Barta's bound for the Heisenberg model on an octagonal prism

For 16 spins 1/2, H = Σ Sᵢ·Sⱼ over 24 bonds: the path 1–2–…–8, the path 9–10–…–16, 1–8, 1–9, 2–10, 3–11, 4–12, 5–13, 6–14, 7–15, 8–16, 9–16. Bound the lowest energy E with total Sᶻ = 0, and the step from E to the lowest energy with Sᶻ = 1.

Bounds are rounded outwards (lower ones down, upper ones up) unless marked “about”. Errors and the step's range come from the printed bounds.

Rotating the sublattice {1,3,5,7,10,12,14,16} by π about z (Marshall) makes every exchange element −1/2, so E ≥ min Hψ/ψ for any ψ > 0 on the 12,870 configurations with 8 spins down. By Lieb–Mattis the ground state has spin (8 − 8)/2 = 0, so E is its energy. If a counts antiparallel bonds, ψ = 1 has Hψ/ψ = 6 − a. As a is at most 24 and averages 24×2×8×8/(16×15) = 64/5, −18 ≤ E ≤ −6.800.

Take ψ = tᵃ with t = 1.32. Exchanging an antiparallel bond's spins adds −½t^(the change in a) to the diagonal energy. The worst configuration at each a:
a | configurations | down spins of the worst | Hψ/ψ
24 | 2 | {2,4,6,8,9,11,13,15} | −6 − ½(24t⁻⁴) ≥ −9.953
20 | 88 | {2,4,6,7,8,9,11,13} | −4 − ½(t⁴ + 2 + 4t⁻² + 13t⁻⁴) ≥ −9.807
18 | 352 | {1,3,5,7,9,11,12,14} | −3 − ½(2t² + 4 + 6t⁻² + 6t⁻⁴) ≥ −9.453
16 | 1646 | {3,4,7,8,9,10,13,14} | −2 − ½(16) ≥ −10.000
14 | 3744 | {1,4,6,7,9,10,12,14} | −1 − ½(t⁴ + 2t² + 11) ≥ −9.761
12 | 4400 | {3…10} | −½(4t⁴ + 8) ≥ −10.072
10 | 2048 | {1…7,9} | 1 − ½(4t⁴ + 4t² + 2) ≥ −9.557
8 | 518 | {1…8} | 2 − ½(8t⁴) ≥ −10.144
6 | 64 | {1…5,9,10,11} | 3 − ½(2t⁴ + 4t²) ≥ −3.521
4 | 8 | {1,2,3,4,9,10,11,12} | 4 − ½(4t⁴) ≥ −2.072
So E ≥ −10.144. Raising t worsens the row a = 8, and lowering it a = 24. Numerically, those values of a hold 0.0036% and 11% of the true state's weight.

For comparison, H is the sum of the stars of 3 bonds around {1,3,5,7,10,12,14,16}, with the minima −(3 + 2)/4, so E ≥ −8×1.25 = −10.

The eigenvector certifies −9.28325 ≤ E ≤ −9.28324. Barta's and Rayleigh's bounds, each optimized, with parameters counted after symmetry and errors relative to that upper end:
  tᵃ (1 parameter): −10.001 (7.7%) and −8.931 (3.8%)
  a factor per bond (2 parameters): −10.001 (7.7%) and −8.931 (3.8%)
  + pairs at distance 2 (4 parameters): −10.001 (7.7%) and −9.087 (2.1%)
  + all pairs (8 parameters, 0.1 s): −9.701 (4.5%) and −9.186 (1.0%)
Rayleigh's best t is about 1.433, and at its unrounded value Barta's bound is about −14.9.

With 7 spins down, such functions give [−9.141, −8.687]. So by them alone the singlet–triplet gap lies between −9.141 + 9.186 = 0.045 and −8.687 + 9.701 = 1.014. That sector's eigenvector certifies [−8.72586, −8.72585], and the two eigenvectors narrow the difference to [0.55738, 0.5574].